³⁴S in Elliott's model with spin–orbit coupling and pairing: Casimir bounds

³⁴S is modelled as eight protons and ten neutrons in the sd shell, a finite basis of six oscillator orbitals, outside ¹⁶O. In MeV,
H = −0.02 Q·Q − Σl·s − 0.4 P,
where Q = Σ √(16π/5) r²Y₂ is Elliott's quadrupole operator within the shell (oscillator length 1), Σl·s is the spin–orbit coupling, and P is isovector pairing, which has the eigenvalue 6 on one fully coherent L = S = 0 pair. Bound the ground-state energy E.

Bounds are rounded outwards (lower ones down, upper ones up). Gaps come from the printed numbers.

E is at least the sum of the terms' separate minima, which group theory bounds. Q·Q = 4C − 3L(L + 1) ≤ 4C, with the SU(3) Casimir C = λ² + μ² + λμ + 3λ + 3μ. The orbital symmetry is a Young diagram of 18 boxes, with at most four columns (for the four spin–isospin states), the first two holding at least 10. Its greatest C comes from giving its rows to orbitals (n_z, n_x, n_y) in an extreme order, with λ = Σ(n_z − n_x) and μ = Σ(n_x − n_y). For [4 4 4 4 2],
4·(2,0,0) + 4·(1,1,0) + 4·(1,0,1) + 4·(0,2,0) + 2·(0,1,1) = (16, 14, 6), so (λ, μ) = (2, 8) and C = 114.
The best eight of the nine diagrams are:
diagram | quanta | (λ, μ) | C | −0.08 C
[4 4 4 4 2] | (16, 14, 6) | (2, 8) | 114 | −9.12
[4 4 4 3 3] | 4·(2,0,0) + 4·(1,1,0) + 4·(0,2,0) + 3·(1,0,1) + 3·(0,1,1) = (15, 15, 6) | (0, 9) | 108 | −8.64
[4 4 4 4 1 1] | 4·(2,0,0) + 4·(1,1,0) + 4·(1,0,1) + 4·(0,2,0) + (0,1,1) + (0,0,2) = (16, 13, 7) | (3, 6) | 90 | −7.2
[4 4 4 3 2 1] | 4·(2,0,0) + 4·(1,1,0) + 4·(0,2,0) + 3·(1,0,1) + 2·(0,1,1) + (0,0,2) = (15, 14, 7) | (1, 7) | 81 | −6.48
[4 4 3 3 3 1] | 4·(2,0,0) + 4·(1,1,0) + 3·(1,0,1) + 3·(0,2,0) + 3·(0,1,1) + (0,0,2) = (15, 13, 8) | (2, 5) | 60 | −4.8
[4 4 4 2 2 2] | 4·(2,0,0) + 4·(1,1,0) + 4·(1,0,1) + 2·(0,2,0) + 2·(0,1,1) + 2·(0,0,2) = (16, 10, 10) | (6, 0) | 54 | −4.32
[4 4 3 3 2 2] | 4·(2,0,0) + 4·(1,1,0) + 3·(1,0,1) + 3·(0,2,0) + 2·(0,1,1) + 2·(0,0,2) = (15, 12, 9) | (3, 3) | 45 | −3.6
[4 3 3 3 3 2] | 4·(2,0,0) + 3·(1,1,0) + 3·(1,0,1) + 3·(0,2,0) + 3·(0,1,1) + 2·(0,0,2) = (14, 12, 10) | (2, 2) | 24 | −1.92

Next, l·s is 1 in d5/2, 0 in s1/2 and −3/2 in d3/2. Filling in that order with protons and with neutrons, Σl·s ≤ [6·1 + 2·0] + [6·1 + 2·0 + 2·(−3/2)] = 9. The SO(5) quasi-spin Casimir gives P = (18 − v)(12 − v)/8 + [t(t + 1) − T(T + 1)]/2, when v nucleons of isospin t are unpaired. For T ≥ 1, its greatest values are 26 at (v, t, T) = (0, 0, 1), 21 at (0, 0, 3), 20 at (2, 1, 1), 18 at (2, 1, 2) and 17 at (2, 0, 2). Together, E ≥ −9.12 − 1·9 − 0.4·26 = −28.52 MeV.

The density-matrix conditions DQG (⟨O†O⟩ ≥ 0 for O quadratic in the nucleon operators) and T1, T2 (⟨O†O + OO†⟩ ≥ 0 for cubic O), averaged over isospin with ⟨T²⟩ ≥ 2, treat the terms together. The caps Q·Q ≤ 456, Σl·s ≤ 9 and P ≤ 26 can be added to them. Gaps to the best upper bound are shares of the quadrupole energy's cap, 9.12 MeV, and the relaxations' means are uncertified.
method | bound | gap | ⟨Q·Q⟩ | ⟨Σl·s⟩ | ⟨P⟩ | time
separate minima | ≥ −28.52 | 95% | – | – | – | –
DQG | ≥ −22.18 | 25% | 441.47 | 3.61 | 24.33 | 70 ms
DQG, caps | ≥ −22.18 | 25% | 441.47 | 3.61 | 24.33 | 80 ms
DQG, T1, T2 | ≥ −20.54 | 7.2% | 343.80 | 4.92 | 21.84 | 0.7 s
DQG, T1, T2, caps | ≥ −20.54 | 7.2% | 343.80 | 4.92 | 21.84 | 0.8 s
Hartree–Fock | ≤ −16.43 | – | 157.10 | 8.10 | 13.00 | 0.1 s
diagonalization | ≤ −19.88 | – | 297.24 | 5.39 | 21.39 | 0.6 s

With T1 and T2, the caps add nothing to these digits. In the best trial state, the terms fall short of their caps by 0.02·(456 − 297.24) ≈ 3.18 MeV (Q·Q), 1·(9 − 5.39) ≈ 3.61 MeV (Σl·s) and 0.4·(26 − 21.39) ≈ 1.84 MeV (P). In all, −20.54 ≤ E ≤ −19.88 MeV, with the lower bound from the row for DQG, T1 and T2, whose own certificate isn't printed.